Stability against breakup of charges (+6, −1, −2, −3) of masses (5, 2, 1, 1)

Four point charges move in continuous three-dimensional space, with H = Σ pᵢ²/2mᵢ + Σᵢ<ⱼ qᵢqⱼ/rᵢⱼ and ħ = 1. Particles 1 to 4 have charges +6, −1, −2, −3 and masses 5, 2, 1, 1. E is the bottom of the spectrum, at zero total momentum. Labels such as 12 name groups of particles. Is there a bound state, and by how much?

All bounds are rounded outwards (lower ones down, upper ones up). Percentages come from the printed numbers and, except the first trial function's, are rounded down.

By the HVZ theorem the continuum starts at the lowest breakup into two fragments. A trial energy proves binding only against lower bounds on those. A fragment with no attraction counts as 0, and a pair with attraction −g/r and ν = 1/mᵢ + 1/mⱼ has −g²/(2ν). Triples are bounded below by a verified local energy (Barta) or by their pairs. Upper bounds come from Gaussians or from their own breakups. Rounded outwards:
12: g = 6, ν = 0.7, energy [−25.715, −25.714]
13: g = 12, ν = 1.2, energy −60
14: g = 18, ν = 1.2, energy −135
123: [−75.276, −75.101], at least 25% below its pair 13
124: [−143.670, −143.373], at least 6.2% below its pair 14
134: [−156.153, −155.845], at least 15% below its pair 14

The breakups are:
fragments | their charges | energy
134 + 2 | +1, −1 | [−156.153, −155.845]
124 + 3 | +2, −2 | [−143.670, −143.373]
14 + 23 | +3, −3 | −135
123 + 4 | +3, −3 | [−75.276, −75.101]
13 + 24 | +4, −4 | −60
12 + 34 | +5, −5 | [−25.715, −25.714]
234 + 1 | −6, +6 | 0
The lowest is 134 + 2. If the lowest breakup has oppositely charged fragments, their 1/r tail binds them. Here every breakup is of that type. So the system is bound whatever a trial function gives.

A first trial function is exp(−Σ aᵢⱼrᵢⱼ²), with a₁₂ = 1.1, a₁₃ = 10, a₁₄ = 61 and the rest zero. Its kinetic energy is (3/2)Σaν ≈ (3/2)(1.1 × 0.7 + 10 × 1.2 + 61 × 1.2) ≈ 129.0. Each ⟨1/r⟩ is √(8/(πΩ)), where Ω is the pair's resistance in a network of conductances aᵢⱼ: Ω₁₂ = 0.9091, Ω₁₃ = 0.1000, Ω₁₄ = 0.01639, Ω₂₃ = 1.009, Ω₂₄ = 0.9255, Ω₃₄ = 0.1164. The potential energy is −6 × 1.674 − 12 × 5.046 − 18 × 12.46 + 2 × 1.589 + 3 × 1.659 + 6 × 4.677 ≈ −258.7. The total, about −129.7, is 17% short of −156.153.

Sums of such Gaussians, with every aᵢⱼ locally optimized as a random search adds terms, under a growing cap on their widths, give in ball arithmetic the upper bounds U. Margins are relative, and rounded down.
Gaussians | U | margin below −156.153 | below −155.845 (no proof) | seconds
1 | −129.8 | −16.9% | −16.8% | 0.02
3 | −150.5 | −3.63% | −3.43% | 0.08
8 | −155.8 | −0.227% | −0.0289% | 0.3
20 | −157.203 | 0.672% | 0.871% | 1
60 | −157.663 | 0.967% | 1.16% | 2.6
200 | −157.709 | 0.996% | 1.19% | 11

U first passes −156.153 with 20 Gaussians. The system is bound, by at least 1.55. A separate splitting of H into triples gives E ≥ −158.90, so the binding energy is at most 3.06.

In the last trial state (⟨1/r⟩ is rounded so as to raise the energy, and ⟨r⟩ is uncertified):
pairs | qᵢqⱼ | ⟨1/r⟩ | ⟨r⟩ | ⟨r⟩ of the pair alone
12 | −6 | 3.8244 | 0.455 | 0.175
13 | −12 | 6.7762 | 0.238 | 0.150
14 | −18 | 14.361 | 0.106 | 0.100
23 | +2 | 2.7258 | 0.530 | –
24 | +3 | 3.3752 | 0.470 | –
34 | +6 | 5.2951 | 0.267 | –